A few dressed operators in place of all of T1 and T2: 8 electrons in 7 orbitals of acetylene beside nitroxyl, 3.40 Å apart

Acetylene beside nitroxyl, stacked in parallel 3.40 Å apart (atoms 1 to 4 are the first one's). Bond lengths in Å: C1–C2 1.19; N–O 1.20; N–H7 1.06. We keep 8 electrons in 7 localized RHF/6-31G* orbitals, and freeze the other 22. Filled in the mean field: 1 = σ(N–H7), 2 = πz(N–O), 3 = p(O), 4 = π(C1–C2). Empty: 5 = πz*(N–O), 6 = π*(C1–C2), 7 = σ*(N–H7).

H = Σ h_pq E_pq + ½ Σ (pq|rs)(E_pq E_rs − δ_qr E_ps), where E_pq = a_p†a_q + b_p†b_q, and a and b annihilate up and down electrons. Our bounds are for this finite model, defined by these rounded integrals, with h_pq = h_qp, (pq|rs) = (qp|rs) = (rs|pq) and all others zero. Repulsion integrals under 2 were replaced by their mean field. All energies are in millihartree.
h11 = −3421, h22 = −3437, h33 = −3448, h44 = −1819, h55 = −3120, h66 = −1432, h77 = −2392, h12 = 11, h13 = −135, h14 = −5, h15 = 13, h16 = 2, h17 = −346, h24 = 3, h25 = 146, h37 = 64, h45 = 15, h46 = −4, h47 = 10, h56 = 5, h57 = 1, h67 = 4
(11|11) = 772, (11|22) = 421, (11|33) = 334, (11|44) = 152, (11|55) = 489, (11|66) = 149, (11|77) = 670, (22|22) = 581, (22|33) = 574, (22|44) = 160, (22|55) = 571, (22|66) = 156, (22|77) = 396, (33|33) = 796, (33|44) = 154, (33|55) = 532, (33|66) = 151, (33|77) = 327, (44|44) = 483, (44|55) = 157, (44|66) = 486, (44|77) = 148, (55|55) = 613, (55|66) = 154, (55|77) = 456, (66|66) = 516, (66|77) = 146, (77|77) = 642
(12|12) = 17, (13|13) = 5, (15|15) = 30, (17|17) = 173, (23|23) = 24, (25|25) = 185, (27|27) = 9, (35|35) = 17, (37|37) = 15, (46|46) = 135, (57|57) = 19
(11|13) = −9, (11|16) = −2, (11|17) = 59, (11|25) = 124, (11|37) = 36, (11|45) = −2, (11|46) = 7, (11|47) = −3, (22|13) = 16, (22|17) = 92, (22|24) = 2, (22|25) = −53, (22|37) = −25, (22|45) = −4, (22|47) = −2, (22|56) = 2, (33|13) = 16, (33|17) = 52, (33|24) = 3, (33|25) = −169, (33|37) = −66, (33|45) = −5, (33|46) = −5, (33|47) = −2, (33|56) = 2, (44|12) = −6, (44|15) = −6, (44|17) = 4, (44|24) = 2, (44|45) = 3, (44|47) = 4, (55|13) = 13, (55|17) = 124, (55|24) = 2, (55|25) = 13, (55|37) = −16, (55|45) = −3, (55|47) = −2, (55|56) = 2, (66|12) = −5, (66|15) = −6, (66|17) = 4, (66|24) = 2, (66|45) = 3, (66|46) = −2, (66|47) = 5, (77|13) = −10, (77|16) = −2, (77|17) = 19, (77|25) = 105, (77|37) = 36, (77|46) = 7, (77|47) = −3
(12|15) = 22, (12|23) = 3, (12|27) = 10, (12|57) = 15, (13|17) = 19, (13|37) = −3, (15|23) = 2, (15|27) = 14, (15|57) = 21, (17|25) = 51, (17|37) = −10, (23|35) = −19, (23|57) = 5, (24|25) = −2, (25|37) = 36, (25|45) = 2, (25|46) = 6, (26|46) = 2, (27|35) = 3, (27|57) = 12, (35|57) = −2, (37|46) = 2, (46|67) = 2

Can we bound the energy E of the lowest singlet to within 0.5 with a few well-chosen sums of cubic operators? The variational 2-RDM (two-electron reduced density matrix) lower bound, or bootstrap, is a semidefinite program. Its unknowns are the one- and two-body moments (expectation values), and it minimizes ⟨H⟩ under conditions that the true state meets. The moments that it finds, the minimizer, need not be those of any state. They can be taken real, and averaged over spin rotations. We start with the sum rules ⟨N⟩ = 8, ⟨E_pq N⟩ = 8⟨E_pq⟩ and ⟨S²⟩ = 0, and with ⟨O†O⟩ ≥ 0 for every O that removes two electrons (the P condition), adds two (Q) or moves one (G). The three-index conditions T1 and T2 are large, so we impose them only on a few chosen operators, such as eigenvectors of their matrices at the current minimizer. Each can give a separate inequality, or a row of a small matrix, which covers their combinations too. At each step we try further conditions, shortlist them by their results, and from that list keep the cheapest that meets the target, or else the cheapest that gains at least three quarters as much as the best.

For orbital 1, say, α1 = a1†a1, β1 = b1†b1, α1′ = 1 − α1, n1 = E11, m1 = 2 − n1, and S1 is its spin. A configuration lists the number of electrons in each orbital. The upper bound comes from a trial state, here the lowest singlet eigenvector, at −14621.14. Its main configurations, with their weights rounded down, are 2222000 90.6%, 2022200 4.8%, 2220020 2.6%, 0222002 0.84%, 1122101 0.24%, 2112101 0.16%. Numbers are computed in floating point unless they are called proved. Proved bounds are rounded outwards. Unproved energies and gains can be off by 1 in their last digit, as we round them so that they add up. Working uses the printed numbers, an expectation value given without working uses the unrounded moments, and a 0 may be a small number rounded.

Step 1. P, Q and G give −14624.71, which leaves a gap of 3.57. We show a few of the moments, rounded, in units of 10⁻⁴. We mostly pick ones that differ a lot from the trial state's, or that a test below depends on.
moment | meaning | trial state | minimizer
m1m4 | holes in σ(N–H7) times holes in π(C1–C2) | 13 | 127
m1n5 | holes in σ(N–H7) times electrons in πz*(N–O) | 60 | 225
m1n6 | holes in σ(N–H7) times electrons in π*(C1–C2) | 13 | 139
m1n7 | holes in σ(N–H7) times electrons in σ*(N–H7) | 408 | 482
n6n7 | electrons in π*(C1–C2) times electrons in σ*(N–H7) | 14 | 138
E71² | a pair from σ(N–H7) to σ*(N–H7) | −1913 | −2038
E52E73 | electrons from πz(N–O) to πz*(N–O) and from p(O) to σ*(N–H7) | −788 | −1032
Against the trial state, the minimizer changes the terms of H that move no electrons by +4.0. Among the others, it saves most on moving a pair from σ(N–H7) to σ*(N–H7) (−2.2), then two electrons from πz(N–O) and p(O) to πz*(N–O) and σ*(N–H7) (−1.7), then two electrons from σ(N–H7) and πz(N–O) to πz*(N–O) and σ*(N–H7) (−1.6).
With K = n5 + n6 + n7 electrons excited, ⟨K(K − 1)⟩/⟨K⟩ would be 1 for double excitations alone. It is 1.10 in the trial state and 1.42 in the minimizer, whose excitations come in larger bunches.

Erdahl's T1 condition is ⟨O†O + OO†⟩ ≥ 0 for any sum O of products of three annihilators. The three-body terms cancel. T2 is like T1, but for products of a creator followed by two annihilators.
We count one eigenvector for each spin multiplet, and mark the quartets with a star. T1's lowest eigenvalues are −51, −38, −37, −30*, −29, −25, −22, −21*, −20, −19, −19. T2's lowest eigenvalues are −66, −65, −63, −60, −58, −57, −56, −54, −52, −49, −47. The lowest eigenvector of T2 begins 0.35 a7†b7a7 − 0.30 a2†b5a1 − 0.24 b1†b7b1 + 0.21 a3†b7a1 + 0.21 a5†a7b5. These terms carry 36% of its weight, and on their own give ⟨O†O + OO†⟩ = 626, so the small terms are what makes it negative.

To find the numbered tests, we scan thousands of simple three-index inequalities at the minimizer, and pick a few that it breaks, favouring short ones with a large estimated gain.

(1) This tests the amplitude for moving two electrons from σ(N–H7) and πz*(N–O) to πz(N–O) and σ*(N–H7) with the T1 operators u = a1b5a7 and v = a2a7b7, writing (u,v) for ⟨u†v + vu†⟩.
(u,u) = ⟨α1β5α7 + α1′β5′α7′⟩ = ⟨α1′ − α1′β5 − α1′α7 + β5α7⟩ = 124 − 61 − 123 + 52 = −8, which is already impossible
(v,v) = ⟨α2α7β7 + α2′α7′β7′⟩ = ⟨α2′ − α2′α7 − α2′β7 + α7β7⟩ = 553 − 26 − 31 + 115 = 611
(u,v) = ⟨−a2†b7†b5a1⟩ = 102
For O = 5u − v, (O,O) = 25(−8) + 611 − 10(102) = −609, which is impossible. The trial state gives 309. Mixing in 609/918 ≈ 66% of the trial state would repair it, so alone it can close at most that much of the gap.

T2′ extends T2 by letting each of its two squares add its own single annihilators, on any of the same orbitals, to O. Three sets in braces give the orbitals for each of O's three factors. Eigenvectors halfway to the trial state are taken at the mean of its moments and the minimizer's. Hastings's perturbative operators are [T, a_p] for empty p and [T†, a_p] for filled p, where T = ½ Σ (pi|qj) E_pi E_qj/(ε_i + ε_j − ε_p − ε_q), over filled i, j and empty p, q, has the double excitations of first-order perturbation theory, and ε is the diagonal of the Fock matrix.
A condition's cost is its number of Lagrange multipliers: one for an equation or inequality, and r(r + 1)/2 for each spin block with r rows, which makes 3724 for P, Q and G. Its gain is the rise in the bound when we add it and solve again.
To search for good orbitals for a type of condition, we estimate the gains of many choices, solve with up to three of the most promising, and list the best. Other candidates may just take the orbitals of a numbered test. In all we solve with 14 conditions, and list 12.
condition | cost | gain
lowest T2 eigenvector | 1 | 0.12
(1) alone | 1 | 0.28
9 lowest T1 eigenvectors as separate inequalities | 9 | 0.51
9 lowest T2 eigenvectors as separate inequalities | 9 | 0.65
18 lowest T1 eigenvectors as separate inequalities | 18 | 0.51
18 lowest T2 eigenvectors as separate inequalities | 18 | 0.80
9 lowest T1 eigenvectors as one matrix | 31 | 0.79
9 lowest T1 eigenvectors halfway to the trial state as one matrix | 31 | 1.00
9 lowest T2 eigenvectors as one matrix | 45 | 1.14
T2 on {1,2}†{1,2}{5,7} | 172 | 1.05
T2′ on the commutators [H, a_p] | 231 | 0.01
T2′ on the perturbative operators | 231 | 0.34
We keep the 9 lowest T1 eigenvectors halfway to the trial state as one matrix, and the gap falls to 2.57.

Step 2.
moment | meaning | trial state | minimizer
m1n7 | holes in σ(N–H7) times electrons in σ*(N–H7) | 408 | 453
m4n5 | holes in π(C1–C2) times electrons in πz*(N–O) | 64 | 313
n5n6 | electrons in πz*(N–O) times electrons in π*(C1–C2) | 62 | 315
n5n7 | electrons in πz*(N–O) times electrons in σ*(N–H7) | 71 | 199
E52E73 | electrons from πz(N–O) to πz*(N–O) and from p(O) to σ*(N–H7) | −788 | −1037
⟨K(K − 1)⟩/⟨K⟩ is 1.62, against 1.10 in the trial state.

T1's lowest eigenvalues are −47, −38, −33, −31, −29, −28*, −26, −25, −21, −20*, −20. T2's lowest eigenvalues are −96, −89, −63, −60, −57, −55, −54, −53, −50, −50, −46. The lowest eigenvector of T2 begins 0.44 a6†a6b4 + 0.43 b6†b6b4 + 0.41 a4†b4a4 + 0.21 a4†b6a6 − 0.19 b1†b4b2. These terms carry 63% of its weight, and on their own give ⟨O†O + OO†⟩ = 1388.

(2) This tests the amplitude for moving two electrons from p(O) and πz*(N–O) to πz(N–O) and σ*(N–H7) with the T2 operators u = b5†a1a7 and v = b2†a1a3.
(u,u) = ⟨α1β5′α7 + α1′β5α7′⟩ = ⟨α7 + α1′β5 − α1′α7 − β5α7⟩ = 125 + 44 − 116 − 58 = −5, which is already impossible
(v,v) = ⟨α1β2′α3 + α1′β2α3′⟩ = ⟨β2′ − α1′β2′ + α1′α3′ − β2′α3′⟩ = 545 − 31 + 16 − 11 = 519
(u,v) = ⟨−a7†b2†b5a3⟩ = −65
For O = 8u + v, (O,O) = 64(−5) + 519 + 16(−65) = −841, which is impossible. The trial state gives 395. So alone it can close at most 841/1236 ≈ 68% of the gap.

We solve with 11 conditions, and list 10.
condition | cost | gain
(2) alone | 1 | 0.29
9 lowest T1 eigenvectors as separate inequalities | 9 | 0.21
9 lowest T2 eigenvectors as separate inequalities | 9 | 0.27
18 lowest T1 eigenvectors as separate inequalities | 18 | 0.24
9 lowest T1 eigenvectors as one matrix | 37 | 0.44
9 lowest T2 eigenvectors as one matrix | 45 | 0.35
9 lowest T2 eigenvectors halfway to the trial state as one matrix | 45 | 0.69
9 lowest T1 eigenvectors in one matrix with those kept | 126 | 0.70
18 lowest T2 eigenvectors as one matrix | 126 | 0.51
T2 on {2,5}†{1,7}{3,7} | 126 | 0.63
We keep the 9 lowest T2 eigenvectors halfway to the trial state as one matrix, and the gap falls to 1.88.

Step 3.
moment | meaning | trial state | minimizer
m1n7 | holes in σ(N–H7) times electrons in σ*(N–H7) | 408 | 445
m4n5 | holes in π(C1–C2) times electrons in πz*(N–O) | 64 | 189
n5n6 | electrons in πz*(N–O) times electrons in π*(C1–C2) | 62 | 186
n5n7 | electrons in πz*(N–O) times electrons in σ*(N–H7) | 71 | 124
E52E73 | electrons from πz(N–O) to πz*(N–O) and from p(O) to σ*(N–H7) | −788 | −943
⟨K(K − 1)⟩/⟨K⟩ is 1.33, against 1.10 in the trial state.

T1's lowest eigenvalues are −29, −28, −24, −23, −21, −20, −16*, −16, −13, −13, −12*. T2's lowest eigenvalues are −43, −41, −39, −38, −38, −36, −34, −33, −32, −32*, −31. The lowest eigenvector of T2 begins 0.47 a5†a7b1 − 0.27 a5†b7a1 + 0.25 a7†a7b2 − 0.21 b1†b2b1 + 0.20 b5†b7b1. These terms carry 44% of its weight, and on their own give ⟨O†O + OO†⟩ = 455.

(3) This tests the amplitude for moving two electrons from p(O) and πz*(N–O) to πz(N–O) and σ*(N–H7) with the T2 operators u = b5†a1a7, v = b7†a5a7 and w = b2†a1a3.
(u,u) = ⟨α1β5′α7 + α1′β5α7′⟩ = ⟨α7 + α1′β5 − α1′α7 − β5α7⟩ = 124 + 27 − 114 − 40 = −3, which is already impossible
(v,v) = ⟨α5α7β7′ + α5′α7′β7⟩ = ⟨β7 + α5α7 − α5β7 − α7β7⟩ = 124 + 22 − 40 − 105 = 1
(w,w) = ⟨α1β2′α3 + α1′β2α3′⟩ = ⟨β2′ − α1′β2′ + α1′α3′ − β2′α3′⟩ = 545 − 29 + 7 − 9 = 514
(u,v) = ⟨−a5†b5†b7a1⟩ = 3
(u,w) = ⟨−a7†b2†b5a3⟩ = −56
(v,w) = 0
For O = 8u − 2v + w, (O,O) = 64(−3) + 4(1) + 514 − 32(3) + 16(−56) − 4(0) = −666, which is impossible. The trial state gives 497. So alone it can close at most 666/1163 ≈ 57% of the gap.

We solve with 14 conditions, and list 12.
condition | cost | gain
(3) alone | 1 | 0.12
9 lowest T1 eigenvectors as separate inequalities | 9 | 0.21
9 lowest T2 eigenvectors as separate inequalities | 9 | 0.30
9 lowest T1 eigenvectors halfway to the trial state as one matrix | 31 | 0.45
9 lowest T1 eigenvectors as one matrix | 37 | 0.34
9 lowest T2 eigenvectors as one matrix | 45 | 0.41
9 lowest T1 eigenvectors in one matrix with those kept | 126 | 0.45
18 lowest T2 eigenvectors as one matrix | 139 | 0.48
9 lowest T2 eigenvectors in one matrix with those kept | 171 | 0.52
T2′ on the commutators [H, a_p] | 231 | 0.00
T2′ on the perturbative operators | 231 | 0.04
T1 on {1,3}{1,7}{2,3,5,7} | 281 | 0.60
We keep the 9 lowest T1 eigenvectors halfway to the trial state as one matrix, and the gap falls to 1.43.

Step 4.
moment | meaning | trial state | minimizer
m3n6 | holes in p(O) times electrons in π*(C1–C2) | 2 | 37
m4n5 | holes in π(C1–C2) times electrons in πz*(N–O) | 64 | 168
m4n6 | holes in π(C1–C2) times electrons in π*(C1–C2) | 1136 | 1147
n5n6 | electrons in πz*(N–O) times electrons in π*(C1–C2) | 62 | 163
E71² | a pair from σ(N–H7) to σ*(N–H7) | −1913 | −1957
Against the trial state, the minimizer changes the terms of H that move no electrons by +1.82. Among the others, it saves most on moving a pair from σ(N–H7) to σ*(N–H7) (−0.76), then two electrons from σ(N–H7) and πz(N–O) to πz*(N–O) and σ*(N–H7) (−0.74), then a pair from πz(N–O) to πz*(N–O) (−0.67).

T1's lowest eigenvalues are −22, −20, −15, −14, −13, −11, −11, −9.3, −9.0, −8.1, −8.0*. T2's lowest eigenvalues are −32, −31, −30, −28, −26, −25, −24, −23, −22, −22, −21. The lowest eigenvector of T2 begins 0.23 a4†b4a4 + 0.21 a6†a6b4 + 0.20 b6†b6b4 + 0.20 a2†a7b2 + 0.20 a2†b4a2. These terms carry 22% of its weight, and on their own give ⟨O†O + OO†⟩ = 1743.

(4) This tests the amplitude for moving two electrons from π(C1–C2) and π*(C1–C2) to σ(N–H7) and σ*(N–H7) with the T1 operators u = a3a4a6 and v = a1a3a7.
(u,u) = ⟨α3α4α6 + α3′α4′α6′⟩ = ⟨α6 + α3′α4′ − α3′α6 − α4′α6⟩ = 288 + 8 − 11 − 287 = −2, which is already impossible
(v,v) = ⟨α1α3α7 + α1′α3′α7′⟩ = ⟨α7 + α1′α3′ − α1′α7 − α3′α7⟩ = 124 + 4 − 112 − 17 = −1, which is already impossible
(u,v) = ⟨−a1†a7†a6a4⟩ = 1
For O = 2u − v, (O,O) = 4(−2) + (−1) − 4(1) = −13, which is impossible. The trial state gives 4.5.

We solve with 12 conditions, and list 10.
condition | cost | gain
(4) with any coefficients | 3 | 0.05
9 lowest T1 eigenvectors as separate inequalities | 9 | 0.07
9 lowest T2 eigenvectors as separate inequalities | 9 | 0.10
18 lowest T2 eigenvectors as separate inequalities | 18 | 0.14
9 lowest T1 eigenvectors as one matrix | 45 | 0.11
9 lowest T1 eigenvectors halfway to the trial state as one matrix | 45 | 0.19
9 lowest T2 eigenvectors as one matrix | 45 | 0.14
T2 on {1,7}†{6}{4,5} | 46 | 0.05
9 lowest T2 eigenvectors in one matrix with those kept | 171 | 0.24
9 lowest T1 eigenvectors in one matrix with those kept | 286 | 0.33
We keep the 9 lowest T1 eigenvectors in one matrix with those kept, and the gap falls to 1.10.

Step 5. The unit is now 10⁻⁵.
moment | meaning | trial state | minimizer
m3m4 | holes in p(O) times holes in π(C1–C2) | 18 | 256
m3n6 | holes in p(O) times electrons in π*(C1–C2) | 18 | 241
S3·S4 | spin correlation of p(O) and π(C1–C2) | 0 | −63
E52² | a pair from πz(N–O) to πz*(N–O) | −43627 | −44090
E71E52 | electrons from σ(N–H7) to σ*(N–H7) and from πz(N–O) to πz*(N–O) | −7239 | −8130

T1's lowest eigenvalues are −91, −83, −71, −61, −55, −49, −45, −45, −44*, −40, −36. T2's lowest eigenvalues are −194, −173, −166, −155, −153, −136, −130, −123, −119, −117, −113. The lowest eigenvector of T2 begins 0.59 a2†a5b2 + 0.30 b2†b5b2 − 0.28 a2†b5a2 + 0.27 a5†b5a2 + 0.21 a5†b5a5. These terms carry 63% of its weight, and on their own give ⟨O†O + OO†⟩ = 681.

(5) This tests a diagonal element of T1 on p(O), π(C1–C2) and π*(C1–C2), with u = a3a4a6.
(u,u) = ⟨α3α4α6 + α3′α4′α6′⟩ = ⟨α6 + α3′α4′ − α3′α6 − α4′α6⟩ = 2861 + 43 − 66 − 2858 = −20, which is impossible. The trial state gives 1.6.

We solve with 11 conditions, and list 10.
condition | cost | gain
T1 on {3}{4}{6} | 4 | 0.02
9 lowest T1 eigenvectors as separate inequalities | 9 | 0.07
9 lowest T2 eigenvectors as separate inequalities | 9 | 0.11
18 lowest T1 eigenvectors as separate inequalities | 18 | 0.07
9 lowest T1 eigenvectors as one matrix | 37 | 0.11
9 lowest T2 eigenvectors as one matrix | 45 | 0.14
T1 on {6}{4,5}{1,3,7} | 99 | 0.08
18 lowest T2 eigenvectors as one matrix | 154 | 0.19
9 lowest T2 eigenvectors in one matrix with those kept | 171 | 0.20
9 lowest T1 eigenvectors in one matrix with those kept | 511 | 0.25
We keep the 18 lowest T2 eigenvectors as one matrix, and the gap falls to 0.91.

Step 6. The unit is now 10⁻⁴.
moment | meaning | trial state | minimizer
m3n6 | holes in p(O) times electrons in π*(C1–C2) | 2 | 12
m4n6 | holes in π(C1–C2) times electrons in π*(C1–C2) | 1136 | 1142
m4n7 | holes in π(C1–C2) times electrons in σ*(N–H7) | 14 | 34
n6n7 | electrons in π*(C1–C2) times electrons in σ*(N–H7) | 14 | 34
E52² | a pair from πz(N–O) to πz*(N–O) | −4363 | −4397

T1's lowest eigenvalues are −5.5, −4.5, −4.4, −4.2, −3.6, −3.4, −3.1*, −2.9, −2.6, −2.5, −2.2. T2's lowest eigenvalues are −13, −11, −9.4, −8.9, −8.2, −7.9, −7.7, −7.4, −7.3, −7.1, −6.8. The lowest eigenvector of T2 begins 0.51 a2†a5b2 − 0.28 b5†b5b2 + 0.28 b2†b5b2 − 0.24 a2†b5a2 − 0.24 a2†b2a2. These terms carry 53% of its weight, and on their own give ⟨O†O + OO†⟩ = 753.

(6) This tests the amplitude for moving an electron from σ(N–H7) to p(O) with the T1 operators u = a3a4a6 and v = a1a4a6.
(u,u) = ⟨α3α4α6 + α3′α4′α6′⟩ = ⟨α6 + α3′α4′ − α3′α6 − α4′α6⟩ = 286 + 2 − 3 − 286 = −1, which is already impossible
(v,v) = ⟨α1α4α6 + α1′α4′α6′⟩ = ⟨α6 + α1′α4′ − α1′α6 − α4′α6⟩ = 286 + 7 − 6 − 286 = 1
(u,v) = ⟨−a3†a1α4′ + a3†a1α6⟩ = −0 + 1 = 1
For O = 4u − v, (O,O) = 16(−1) + 1 − 8(1) = −23, which is impossible. The trial state gives 2.7.

We solve with 12 conditions, and list 10.
condition | cost | gain
lowest T1 eigenvector | 1 | 0.01
(6) with any coefficients | 3 | 0.01
9 lowest T1 eigenvectors as separate inequalities | 9 | 0.04
9 lowest T2 eigenvectors as separate inequalities | 9 | 0.06
9 lowest T1 eigenvectors as one matrix | 37 | 0.07
9 lowest T2 eigenvectors as one matrix | 45 | 0.08
18 lowest T2 eigenvectors as one matrix | 139 | 0.13
T2 on {2,5,7}†{1,3}{1,7} | 276 | 0.01
9 lowest T1 eigenvectors in one matrix with those kept | 511 | 0.16
9 lowest T2 eigenvectors in one matrix with those kept | 631 | 0.22
We keep the 9 lowest T2 eigenvectors in one matrix with those kept, and the gap falls to 0.69.

We stop here, at our limit of six steps.

These six additions cost 1178, and fall short of the target. Leaving out each addition in turn would lose 0.00, 0.00, 0.00, 0.19, 0.00 and 0.22. For comparison, P, Q and G would leave 0.57 with all of T1 at a cost of 6958, or 0.03 with all of T2′ at a cost of 74781.

For the conditions that we kept, the Lagrange multipliers write H as a constant plus terms with nonnegative expectation values (a sum-of-squares certificate, too long to print). Rounding them and the trial state, checking in exact arithmetic and rounding the result outwards proves −14621.84 ≤ E ≤ −14621.14.
Evaluating the certificate in the trial state shows where the remaining gap is, rounded so as to add up: 0.02 in P, 0.11 in Q, 0.23 in G, 0.16 in step 4's addition and 0.17 in step 6's addition. The other conditions have under 0.01 each.